Orientation of BrCN in 50 kV/cm and 20 GW/cm²

Treat BrCN as a rigid linear rotor with B = 4.123 GHz. A static field of 50 kV/cm acts on its dipole of 3.28 D, and a nonresonant laser of 20 GW/cm², polarized along that field, acts on its polarizability anisotropy of 3.9 Å³ (B3LYP/def2-TZVPPD). The coupling is 0.5034 GHz per D·kV/cm and 0.3163 GHz per Å³·GW/cm². In units of B, rounded, with constants dropped and nuclear spin ignored,

H = J² − 20 cos θ − 5.98 cos²θ,

where θ is the angle between axis and field. The angular momentum J has projection M = 3 on the field. Bound the lowest energy E in this sector, and its ⟨cos θ⟩. All claims are about this model, not about experiment.

Bounds, including derived ones and the tabulated min U and max U, are rounded outwards (lower ones down, upper ones up). Slacks come from the printed numbers.

Put c = cos θ and write the state's θ dependence as (1 − c²)^(3/2)f(c). Then H takes f to −(1 − c²)f″ + 8cf′ + (12 − 20c − 5.98c²)f. Dropping the derivatives gives E ≥ −13.98, from c = 1. The field-free state f = 1 has ⟨c⟩ = 0 and ⟨c²⟩ = 1/9, so E ≤ 11.336.

For f = exp(∫W dc) the local energy is

U = 12 − 20c − 5.98c² + 8cW − (1 − c²)(W′ + W²),

and Barta's inequalities put E between its least and greatest values on [−1, 1]. The least is concave in W, so finding a good polynomial W is a convex problem.

W = 2.48 gives U = 5.8496 − 0.16c + 0.1704c², with minimum 5.8120 at c = 0.47.

W = 2.48661 − 0.0115c gives U ≈ 5.828271 − 0.049928c + 0.099597c² − 0.057192c³ + 0.000132c⁴, with minima 5.82054 at c = 0.37 and 5.82088 at c = 1.

W = 2.489176 − 0.018786c + 0.00524c² gives U ≈ 5.8227888 − 0.0035487c + 0.0204837c² − 0.0409264c³ + 0.026412c⁴ − 0.0001969c⁵ + 2.75×10⁻⁵ c⁶, with minima 5.822591 at c = 0.13 and 5.822591 at c = 0.65.

In the table, Ritz's upper bound uses a polynomial f of one degree more than W. Degree 25 gives E ≤ 5.82279254, which is 5.51 below the field-free state's energy. Slack is the distance from min U up to that bound, relative to 5.51. The moments are those of the dual optimum, an uncertified distribution on the lowest points of U.

degree of W | min U | slack | max U | Ritz | ⟨c⟩ | ⟨c²⟩ | time
0 | 5.812 | 0.20% | 6.18 | 7.4 | 0.478 | 0.229 | 40 ms
1 | 5.8205 | 0.042% | 6.04 | 6.10 | 0.459 | 0.261 | 60 ms
2 | 5.82259 | 0.0037% | 5.915 | 5.854 | 0.454 | 0.268 | 80 ms
3 | 5.822748 | 0.00081% | 5.869 | 5.8250 | 0.454 | 0.269 | 100 ms
5 | 5.8227915 | 1.9×10⁻⁵% | 5.8295 | 5.8227962 | 0.454 | 0.269 | 200 ms

The state of degree 25 has ⟨c⟩ = 0.454 and ⟨c²⟩ = 0.269. Altogether 5.8227915 ≤ E ≤ 5.82279254, or about 24.01 GHz for BrCN. Barta's lower bound is closer than Ritz's upper one in every row. The constant W = 20/8 would make U flat, and the bound exact, if the cos²θ coupling were W² ≈ 6.25 in place of 5.98.

E is concave in the coupling x = 20 of cos θ, with slope −⟨cos θ⟩. Lower bounds on either side (each from its own W), with the Ritz bound at x (rounded up), therefore enclose the slope. W of degree 0 gives E ≥ 5.955 at x = 19.7 and E ≥ 5.668 at 20.3, so (5.955 − 5.823)/0.3 ≤ ⟨cos θ⟩ ≤ (5.823 − 5.668)/0.3, or 0.440 ≤ ⟨cos θ⟩ ≤ 0.517. W of degree 1 gives E ≥ 5.9577 at x = 19.7 and E ≥ 5.6824 at 20.3, so (5.9577 − 5.8228)/0.3 ≤ ⟨cos θ⟩ ≤ (5.8228 − 5.6824)/0.3, or 0.449 ≤ ⟨cos θ⟩ ≤ 0.468. W of degree 5 gives E ≥ 5.8273301 at x = 19.99 and E ≥ 5.8182518 at 20.01, so (5.8273301 − 5.8227926)/0.01 ≤ ⟨cos θ⟩ ≤ (5.8227926 − 5.8182518)/0.01, or 0.45375 ≤ ⟨cos θ⟩ ≤ 0.45408. The mean dipole of BrCN along the field is between 1.4883 and 1.4894 D.

Gaps and ratios use the printed bounds unless stated. Intermediate decimals and uncertified values are each rounded from full precision. The final lower bound is the table's at degree 5.